N-representability conditions beyond T1 and T2: two C–N π bonds and two lone pairs of Cu(CN)₂⁻ with its Cu–C4 bond stretched to 3.45 Å

Cu(CN)₂⁻, bent to 120°, with its Cu–C4 bond stretched from 1.83 to 3.45 Å. It lies in the xy plane. Bond lengths in Å: C4–N5 1.17. We keep 8 electrons in 6 atom-centred combinations of RHF/def2-SVP orbitals, and freeze the other 48. They are 1 = sp(N5), 2 = sp(C4), 3 = pz(C4), 4 = pz(N5), 5 = p(C4), 6 = p(N5).

H = Σ h_pq E_pq + ½ Σ (pq|rs)(E_pq E_rs − δ_qr E_ps), where E_pq = a_p†a_q + b_p†b_q, and a and b annihilate up and down electrons. Our bounds are for this finite model, defined by these rounded integrals, with h_pq = h_qp, (pq|rs) = (qp|rs) = (rs|pq) and all others zero. All energies are in millihartree.
h11 = −3467, h22 = −2771, h33 = −2880, h44 = −3415, h55 = −2880, h66 = −3415, h12 = 56, h25 = 1, h26 = −1, h34 = −117, h56 = −117
(11|11) = 743, (11|22) = 252, (11|33) = 315, (11|44) = 640, (11|55) = 315, (11|66) = 640, (22|22) = 579, (22|33) = 520, (22|44) = 294, (22|55) = 520, (22|66) = 294, (33|33) = 615, (33|44) = 376, (33|55) = 552, (33|66) = 365, (44|44) = 728, (44|55) = 365, (44|66) = 654, (55|55) = 615, (55|66) = 376, (66|66) = 728
(12|12) = 1, (13|13) = 4, (14|14) = 85, (15|15) = 4, (16|16) = 85, (23|23) = 76, (24|24) = 3, (25|25) = 76, (26|26) = 3, (34|34) = 8, (35|35) = 32, (36|36) = 1, (45|45) = 1, (46|46) = 37, (56|56) = 8
(11|12) = −5, (11|34) = −22, (11|56) = −22, (22|12) = −1, (22|34) = −18, (22|56) = −18, (33|12) = −6, (33|25) = −1, (33|34) = −10, (33|56) = −10, (44|12) = −7, (44|34) = −14, (44|56) = −13, (55|12) = −6, (55|25) = −2, (55|34) = −10, (55|56) = −10, (66|12) = −7, (66|34) = −13, (66|56) = −14
(13|14) = −11, (13|23) = −9, (13|24) = 2, (14|23) = 9, (14|24) = −7, (15|16) = −11, (15|25) = −9, (15|26) = 2, (16|25) = 9, (16|26) = −7, (23|24) = −10, (25|26) = −10, (34|56) = 5, (35|46) = 5, (36|45) = 1

We want a narrow window on the energy E of the lowest singlet. What should we reach for if even the three-index conditions T1 and T2 aren't enough? The variational 2-RDM (two-electron reduced density matrix) lower bound, or bootstrap, is a semidefinite program. Its unknowns are the one- and two-body moments (expectation values), and it minimizes ⟨H⟩ under conditions that the true state meets. The moments that it finds, the minimizer, need not be those of any state. They can be taken real, and averaged over spin rotations and the changes of orbitals' signs that leave H unchanged. We start with the sum rules ⟨N⟩ = 8, ⟨E_pq N⟩ = 8⟨E_pq⟩ and ⟨S²⟩ = 0, and with ⟨O†O⟩ ≥ 0 for every O that removes two electrons (the P condition), adds two (Q) or moves one (G). Once we have added the three-index conditions, we set a target for the gap. At each step we try several further conditions, and keep the cheapest that meets the target, or else the cheapest that gains at least nine tenths as much as the best.

For orbital 1, say, α1 = a1†a1, β1 = b1†b1, α1′ = 1 − α1, n1 = E11, m1 = 2 − n1, q1 = n1 − 1, S1 is its spin, and z1 projects on zero occupation. A configuration lists the number of electrons in each orbital. The upper bound comes from a trial state, here the lowest singlet eigenvector, at −13978.525. Its main configurations, with their weights rounded down, are 221111 36.5%, 221102 17.5%, 220211 17.5%, 222002 6.2%, 220220 6.2%, 222011 5.5%. Numbers are computed in floating point unless they are called proved. Proved bounds are rounded outwards. Unproved energies and gains can be off by 1 in their last digit, as we round them so that they add up. Working uses the printed numbers, an expectation value given without working uses the unrounded moments, and a 0 may be a small number rounded.

P, Q and G give −13982.227, which leaves a gap of 3.702. We show a few of the moments, rounded, in units of 10⁻⁴. We mostly pick ones that differ a lot from the trial state's, or that a test below depends on.
moment | meaning | trial state | minimizer
S3·S5 | spin correlation of pz(C4) and p(C4) | 227 | 350
S3·S6 | spin correlation of pz(C4) and p(N5) | −248 | −381
S4·S5 | spin correlation of pz(N5) and p(C4) | −248 | −381
E21² | a pair from sp(N5) to sp(C4) | 52 | 74
E32² | a pair from sp(C4) to pz(C4) | −486 | −561
E52² | a pair from sp(C4) to p(C4) | −486 | −561
E12E65 | electrons from sp(C4) to sp(N5) and from p(C4) to p(N5) | 13 | 1
Against the trial state, the minimizer changes the terms of H that move no electrons by −7.71. Among the others, it saves most on moving a pair from sp(C4) to pz(C4) (−0.57), then a pair from sp(C4) to p(C4) (−0.57), then a pair from sp(N5) to pz(N5) (−0.32).

Erdahl's T1 condition is ⟨O†O + OO†⟩ ≥ 0 for any sum O of products of three annihilators. The three-body terms cancel. T2 is like T1, but for products of a creator followed by two annihilators. The negative eigenvalues of the whole T1 matrix, over spin orbitals, add up to −330 in those units, with most weight on products of the orbitals 344 (11%), 566 (11%), 334 (10%) and 556 (10%). Those of T2 add up to −4109, led by 3†45 (3%), 5†36 (3%), 4†36 (3%) and 6†45 (3%).

To find the numbered tests, we scan thousands of simple inequalities at the minimizer, and pick a few that it breaks, favouring short ones with a large estimated gain.

(1) This tests the amplitude for moving a pair from sp(N5) to sp(C4) with the T2 operators u = b1†a1b6, v = b1†a2b5 and w = b2†a1b5, writing (u,v) for ⟨u†v + vu†⟩.
(u,u) = ⟨α1β1′β6 + α1′β1β6′⟩ = ⟨½ m1 − z1 − ⅔ S1·S6⟩ = ½(60) − 28 − ⅔(0) = 2
(v,v) = ⟨β1′α2β5 + β1α2′β5′⟩ = ⟨¼ m1 + ¼ m2 − ¼ m1m2 + ¼ m1q5 − ¼ m2q5 + ⅓ S1·S2 − ⅓ S1·S5 − ⅓ S2·S5⟩ = ¼(60) + ¼(121) − ¼(6) + ¼(5) − ¼(93) + ⅓(−3) − ⅓(0) − ⅓(1) ≈ 20.4
(w,w) = ⟨α1β2′β5 + α1′β2β5′⟩ = ⟨¼ m1 + ¼ m2 − ¼ m1m2 − ¼ m1q5 + ¼ m2q5 + ⅓ S1·S2 − ⅓ S1·S5 − ⅓ S2·S5⟩ = ¼(60) + ¼(121) − ¼(6) − ¼(5) + ¼(93) + ⅓(−3) − ⅓(0) − ⅓(1) ≈ 64
(u,v) = ⟨a1†b6†b5a2⟩ = ⟨⅓ E12E65 + ⅙ E62E15⟩ = ⅓(1) + ⅙(−2) = 0
(u,w) = ⟨−b2†b6†b5b1⟩ = ⟨−⅙ E21E65 + ⅙ E61E25⟩ = −⅙(26) + ⅙(−18) ≈ −7.3
(v,w) = ⟨−a2†b2†b1a1⟩ = ⟨−½ E21²⟩ = −½(74) = −37
For O = 3u + 3v + 2w, (O,O) = 9(2) + 9(20.4) + 4(64) + 18(0) + 12(−7.3) + 12(−37) = −74, which is impossible. The trial state gives 79.

T2′ extends T2 by letting each of its two squares add its own single annihilators, on any of the same orbitals, to O.
Adding all of T1, which costs 2695, leaves 2.725. Adding all of T2′ as well, which costs 30201, leaves 0.710.

Step 1. Together they give −13979.235, which leaves a gap of 0.710. We set a target of 0.03.
moment | meaning | trial state | minimizer
q3q6 | excess electrons in pz(C4) times excess electrons in p(N5) | 825 | 855
S3·S6 | spin correlation of pz(C4) and p(N5) | −248 | −255
S4·S5 | spin correlation of pz(N5) and p(C4) | −248 | −255
E32² | a pair from sp(C4) to pz(C4) | −486 | −491
E43E65 | electrons from pz(C4) to pz(N5) and from p(C4) to p(N5) | 7035 | 6978
Against the trial state, the minimizer changes the terms of H that move no electrons by −2.11. Among the others, it saves most on moving two electrons from pz(C4) and p(C4) to pz(N5) and p(N5) (−0.05), then a pair from sp(C4) to pz(C4) (−0.04), then a pair from sp(C4) to p(C4) (−0.04).

We can ask that a few orbitals have a positive reduced density matrix, with only the electron numbers and spins that the other orbitals can complete. Its higher moments are new unknowns, shared with any other condition on those orbitals.
A condition's cost is its number of Lagrange multipliers: one for an equation or inequality, and r(r + 1)/2 for each spin block with r rows, which makes 2034 for P, Q and G. Its least eigenvalue is that of its matrix at the current minimizer, in the moments' units, with a row for each distinct product of operators. Its gain is the rise in the bound when we add it and solve again. A density matrix has a row for each allowed state. Higher moments are chosen to make the least eigenvalue as large as possible, even where kept conditions share them.
To search for good orbitals for a type and size of condition, we find its least eigenvalue on up to 20 sets, and try those where it is lowest.
condition | cost | least eigenvalue | gain
density matrix of {3,4,6} | 91 | −0.47 | 0.142
density matrix of {2,3,4,5} | 507 | −0.36 | 0.337
density matrix of {2,3,5,6} | 507 | −0.36 | 0.337
density matrix of {3,4,5,6} | 507 | −0.70 | 0.346
density matrices of all triples | 1820 | −0.54 | 0.355
We keep the density matrix of {3,4,5,6}, and the gap falls to 0.364.

Step 2.
moment | meaning | trial state | minimizer
q3q6 | excess electrons in pz(C4) times excess electrons in p(N5) | 825 | 844
q4q5 | excess electrons in pz(N5) times excess electrons in p(C4) | 825 | 844
q4q6 | excess electrons in pz(N5) times excess electrons in p(N5) | −827 | −844
E41² | a pair from sp(N5) to pz(N5) | −218 | −227
E61² | a pair from sp(N5) to p(N5) | −218 | −227

The Brillouin conditions are ⟨[H, E_pq]⟩ = 0, which holds in any eigenstate.
condition | cost | least eigenvalue | gain
Brillouin conditions | 15 | – | 0.000
density matrix of {1,2,6} | 91 | 0 | 0.000
density matrix of {1,3,4,6} | 507 | −0.11 | 0.165
density matrix of {2,3,4,5} | 507 | −0.12 | 0.206
density matrix of {2,3,5,6} | 507 | −0.12 | 0.206
density matrices of all triples | 1820 | −0.04 | 0.073
We keep the density matrix of {2,3,4,5}, and the gap falls to 0.158.

Step 3. The unit is now 10⁻⁵.
moment | meaning | trial state | minimizer
m1 | holes in sp(N5) | 469 | 485
m1q3 | holes in sp(N5) times excess electrons in pz(C4) | 132 | 96
m1q4 | holes in sp(N5) times excess electrons in pz(N5) | 341 | 385
E41² | a pair from sp(N5) to pz(N5) | −2184 | −2214
E41E32 | electrons from sp(N5) to pz(N5) and from sp(C4) to pz(C4) | −1313 | −1405

condition | cost | least eigenvalue | gain
density matrix of {1,2,6} | 91 | 0.01 | 0.000
density matrix of {1,2,3,4} | 507 | −0.19 | 0.029
density matrix of {1,4,5,6} | 507 | −0.53 | 0.071
density matrix of {2,3,5,6} | 507 | −0.63 | 0.092
We keep the density matrix of {2,3,5,6}, and the gap falls to 0.066.

Step 4.
moment | meaning | trial state | minimizer
m1q3 | holes in sp(N5) times excess electrons in pz(C4) | 132 | 105
m1q4 | holes in sp(N5) times excess electrons in pz(N5) | 341 | 379
m1q6 | holes in sp(N5) times excess electrons in p(N5) | 341 | 379
E41² | a pair from sp(N5) to pz(N5) | −2184 | −2200
E61² | a pair from sp(N5) to p(N5) | −2184 | −2199
Against the trial state, the minimizer changes the terms of H that move no electrons by −0.133. Among the others, it saves most on moving a pair from sp(N5) to p(N5) (−0.013), then a pair from sp(N5) to pz(N5) (−0.013), then a pair from sp(C4) to pz(C4) (−0.009).

condition | cost | least eigenvalue | gain
density matrix of {1,2,6} | 91 | 0 | 0.000
density matrix of {1,2,3,4} | 507 | −0.17 | 0.017
density matrix of {1,2,3,5} | 507 | −0.15 | 0.050
density matrix of {1,2,5,6} | 507 | −0.16 | 0.017
density matrix of {1,4,5,6} | 507 | −0.11 | 0.005
The last addition has cut the gain of the density matrix of {1,4,5,6} from 0.071 to 0.005. We keep the density matrix of {1,2,3,5}, and the gap falls to 0.016.

These four additions cost 2028, and meet the target. Leaving out each addition in turn would lose 0.039, 0.082, 0.083 and 0.050. With our additions but without T2′, the gap would be 0.051.

For the conditions that we kept, the Lagrange multipliers write H as a constant plus terms with nonnegative expectation values (a sum-of-squares certificate, too long to print). Rounding them and the trial state, checking in exact arithmetic and rounding the result outwards proves −13978.541 ≤ E ≤ −13978.524.
Evaluating the certificate in the trial state shows where the remaining gap is, rounded so as to add up: 0.001 in Q, 0.010 in all of T2′, 0.001 in the density matrix of {3,4,5,6} and 0.004 in the density matrix of {1,2,3,5}. The other conditions have under 0.001 each.